The one-dimensional soft-Coulomb model of [Be–H–H]²⁺

Four electrons on a continuous line repel by w(r) = 1/√(r² + 1), in atomic units. Fixed nuclei of charges 4, 1 and 1 at x = −2, 0 and 2 attract each with v(x) = −4/√((x + 2)² + 1) − 1/√(x² + 1) − 1/√((x − 2)² + 1). E is the lowest singlet, and E′ the lowest triplet. Nuclear repulsion is not included.

Bounds, including those on v and orbital energies, are rounded outwards (lower ones down, upper ones up). Gaps come from the printed numbers.

Cutting the line at ±11 with Neumann conditions can only lower E, and v ≥ −0.609 outside. With one, two, three or four electrons out there, their repulsion dropped and the rest bounded as below, the energy is at least −9.016 − 0.609 = −9.625, −7.125 − 2 × 0.609 = −8.343, −3.956 − 3 × 0.609 = −5.783 or −4 × 0.609 = −2.436. So a lower bound for |x| < 11 holds on the whole line, up to −9.625.

At the nuclei, v(−2) = −4 − 1/√5 − 1/√17 = −4.690, v(0) = −4/√5 − 1 − 1/√5 = −3.236 and v(2) = −4/√17 − 1/√5 − 1 = −2.417. Inside the cuts, orbitals 1 to 4 have energies of at least −3.956, −2.929, −2.333, −1.874. Dropping w gives E ≥ −2 × 3.956 − 2 × 2.929 = −13.770.

A preliminary trial state gives E ≤ −10.33. Bazley's inequality w ≥ P[P(w + c)⁻¹P]⁻¹P − c holds for any projection P and shift c > 0. If P keeps the orbital products with energy under the cutoff −10.33 + 6c, all others stay at or above −10.33, and a finite matrix gives the bound. Projected singly, the pairs in the orbitals (1,1,2,2), even or odd under exchange, would trade means for harmonic means:
pair | number | ⟨w⟩ | 1/⟨1/(w + 0.1)⟩ − 0.1
(1,1) even | 1 | 0.803 | 0.760
(1,2) odd | 3 | 0.615 − 0.084 ≈ 0.531 | 0.488
(1,2) even | 1 | 0.615 + 0.084 ≈ 0.699 | 0.626
(2,2) even | 1 | 0.623 | 0.525
First order is about −13.770 + 0.803 + 3 × 0.531 + 0.699 + 0.623 ≈ −10.052. The cutoff −9.73 keeps 87 singlets and gives −10.355. The best trial state's main configurations in the first eight orbitals have these uncertified weights.
orbitals | energy | in that matrix's lowest state | in the best trial state
(1,1,2,2) | −2 × 3.956 − 2 × 2.929 = −13.770 | 0.6393 | 0.6348
(1,1,2,3) | −2 × 3.956 − 2.929 − 2.333 = −13.174 | 0.1809 | 0.1822
(1,1,2,4) | −2 × 3.956 − 2.929 − 1.874 = −12.715 | 0.1439 | 0.1449
(1,2,2,3) | −3.956 − 2 × 2.929 − 2.333 = −12.147 | 0.0206 | 0.0210
(1,1,3,4) | −2 × 3.956 − 2.333 − 1.874 = −12.119 | 0.0036 | 0.0038
(1,2,3,3) | −3.956 − 2.929 − 2 × 2.333 = −11.551 | 0.0032 | 0.0035
(1,1,3,3) | −2 × 3.956 − 2 × 2.333 = −12.578 | 0.0025 | 0.0024
all others | – | 0.0060 | 0.0074

Rayleigh–Ritz with walls at ±11 gives upper bounds, and gaps are relative to w's effect, 3.43.
c | cutoff | Neumann states | lower | upper | gap | time
0.1 | −9.73 | 87 | −10.355 | −10.339 | 0.47% | 0.13 s
0.3 | −8.53 | 236 | −10.3460 | −10.3404 | 0.16% | 0.22 s
0.7 | −6.13 | 1161 | −10.3422 | −10.3409 | 0.038% | 1.6 s
So −10.3422 ≤ E ≤ −10.3409. Removing electrons in turn (the least spin is lowest, by Lieb–Mattis) leaves [Be–H–H]³⁺ in [−9.01473, −9.01396], costing 1.32617 to 1.32824, then [Be–H–H]⁴⁺ in [−7.12440, −7.12439], costing 1.88956 to 1.89034, then [Be–H–H]⁵⁺ in [−3.95546, −3.95545], costing 3.16893 to 3.16895.

The same method encloses the other state.
state | bound without w (inside the cuts) | main orbitals and weight | lower | upper | minus E
lowest triplet | −13.174 | (1,1,2,3), 71% | −10.1176 | −10.1149 | [0.2233, 0.2273]

Moving the three nuclei gives:
spacings | nuclear repulsion | that plus E | E′ − E
1, 1 | 5w(1) + 4w(2) = 5.3244 | [−6.3984, −6.3967] | [0.4752, 0.4806]
1.5, 1.5 | 5w(1.5) + 4w(3) = 4.0384 | [−6.9454, −6.9426] | [0.3472, 0.3531]
2, 2 | 5w(2) + 4w(4) = 3.20621 | [−7.1360, −7.1346] | [0.2233, 0.2273]
2.5, 2.5 | 5w(2.5) + 4w(5) = 2.6414 | [−7.1890, −7.1834] | [0.1302, 0.1420]
3.5, 3.5 | 5w(3.5) + 4w(7) = 1.9393 | [−7.1574, −7.1515] | [0.0386, 0.0507]
So along this path the total has a local minimum between (2, 2) and (3.5, 3.5).